Building a superpotential for a linear potential with an exponential centre in two dimensions, one function at a time

In the continuum in two dimensions, H = −∇² + V(r) (ħ = 1, mass ½), with V(r) = r + 8e^(−3r). Bound the lowest level E with m = 0 and with |m| = 1 by factorizing H. Errors are relative to the kinetic energy.

Bounds are rounded outwards (lower ones down, upper ones up). Errors come from the printed numbers, unless stated otherwise.

For m = 0 and any φ(r), let A = d/dr − 1/(2r) + φ. On reduced radial functions H = A†A + L, where L = V + φ′ + φ/r − φ², so E ≥ inf L (Barta), as A†A ≥ 0. If the solution of Au = 0 has a finite norm and energy, it gives the upper bound ⟨L⟩. Maximizing inf L is a convex problem. Of 32 candidate terms, each step adds the one that does best and can be rounded and proved in interval arithmetic, with near ties going to the shorter formula. A few of the others, picked by rank, are compared with it, using unrounded and uncertified optima. The tables give each step's bounds, L at a few radii, and the time to round and prove the lower bound. Errors are measured from the middle of the node count's interval.

1. Alone, r/√(25 + r²) leaves an error of 83%. Using r/(25 + r²) instead would make it 1.1 times as large, and using r e^(−0.04r²) instead would make it 1.1 times as large. With φ = 2.4r/√(25 + r²), L = r + 4.8/√(25 + r²) − 5.76r²/(25 + r²) − 2.4r²/(25 + r²)^(3/2) + 8e^(−3r) ≥ 1.992, tightest at r ≈ 1.4. Here u = √r exp(−2.4√(25 + r²)).
2. Adding r e^(−2r) removes 85% of the error. That gain would be 95% as large with r/(0.25 + r²), under 1% with e^(−r) and under 1% with a constant. With φ = 2.36r/√(25 + r²) − 2.2r e^(−2r), L = r + 4.72/√(25 + r²) − 5.5696r²/(25 + r²) − 2.36r²/(25 + r²)^(3/2) − 4.4e^(−2r) + 4.4r e^(−2r) + 10.384r²e^(−2r)/√(25 + r²) + 8e^(−3r) − 4.84r²e^(−4r) ≥ 2.268, tightest at r ≈ 0.81 and 2.5. Here u = √r exp(−2.36√(25 + r²) − 0.55e^(−2r) − 1.1r e^(−2r)).
3. Adding r e^(−4r²) removes 66% of the error. That gain would be 35% as large with r/(1 + r²), under 1% with e^(−r) and under 1% with a constant. With φ = 2.313r/√(25 + r²) − 2.28r e^(−2r) − 0.29r e^(−4r²), φ′ = 57.825/(25 + r²)^(3/2) + 2.28(2r − 1)e^(−2r) + 0.29(8r² − 1)e^(−4r²) and L ≥ 2.299, tightest at r ≈ 1.1 and 2.2.

A validated node count gives 2.314996 < E < 2.314997, with a kinetic energy near 0.388.
step | lower | error | upper | error | L(0.2) | L(0.8) | L(1.5) | L(2.3) | L(4) | time
1 | 1.992 | 83% | 2.412 | 25% | 5.540 | 2.318 | 1.995 | 2.098 | 2.356 | 20 ms
2 | 2.268 | 12% | 2.3169 | 0.49% | 3.133 | 2.268 | 2.301 | 2.273 | 2.433 | 50 ms
3 | 2.299 | 4.1% | 2.31532 | 0.083% | 2.585 | 2.313 | 2.308 | 2.300 | 2.507 | 80 ms

Refitting without one term multiplies the final unrounded error by 53 (r/√(25 + r²)), 20 (r e^(−2r)) and 2.9 (r e^(−4r²)). At step 3 the dual optimum (uncertified), the lowest-energy distribution that these terms can't rule out, puts probabilities 0.116, 0.436 and 0.448 at r ≈ 0.452, 1.08 and 2.26. Its ⟨r⟩ ≈ 1.54 and ⟨V⟩ ≈ 1.92 compare with the true 1.54 and 1.93.

For |m| = 1, L = V + φ′ + 3φ/r − φ².

1. Alone, r/√(25 + r²) leaves an error of 6.0%. Using r/(25 + r²) instead would make it 2.2 times as large, and using r e^(−0.04r²) instead would make it 2.6 times as large. With φ = 2.5r/√(25 + r²), L = r + 10/√(25 + r²) − 6.25r²/(25 + r²) − 2.5r²/(25 + r²)^(3/2) + 8e^(−3r) ≥ 2.945, tightest at r ≈ 1.7 and 3.3. Here u = r^(3/2) exp(−2.5√(25 + r²)).
2. Adding r e^(−r²) removes 57% of the error. That gain would be 84% as large with r e^(−2r). With φ = 2.45r/√(25 + r²) − 0.22r e^(−r²), L = r + 9.8/√(25 + r²) − 6.0025r²/(25 + r²) − 2.45r²/(25 + r²)^(3/2) + 8e^(−3r) − 0.88e^(−r²) + 0.44r²e^(−r²) + 1.078r²e^(−r²)/√(25 + r²) − 0.0484r²e^(−2r²) ≥ 2.974, tightest at r ≈ 1.1 and 2.4. Here u = r^(3/2) exp(−2.45√(25 + r²) − 0.11e^(−r²)).
3. Adding r e^(−4r²) removes 36% of the error. That gain would be 41% as large with r/(25 + r²). With φ = 2.42r/√(25 + r²) − 0.27r e^(−r²) − 0.63r e^(−4r²), φ′ = 60.5/(25 + r²)^(3/2) + 0.27(2r² − 1)e^(−r²) + 0.63(8r² − 1)e^(−4r²) and L ≥ 2.982, tightest at r ≈ 0.42, 1.2 and 2.2.

A validated node count gives 2.996016 < E < 2.996017, with a kinetic energy near 0.854.
step | lower | error | upper | error | L(0.5) | L(1.3) | L(2) | L(2.8) | L(4) | time
1 | 2.945 | 6.0% | 3.0016 | 0.65% | 4.208 | 2.971 | 2.951 | 2.951 | 2.970 | 20 ms
2 | 2.974 | 2.6% | 2.99685 | 0.098% | 3.606 | 2.986 | 2.980 | 2.978 | 3.039 | 50 ms
3 | 2.982 | 1.6% | 2.99626 | 0.029% | 3.007 | 2.987 | 2.985 | 2.994 | 3.079 | 80 ms

These factorizations alone put the excitation energy between 0.666 and 0.698.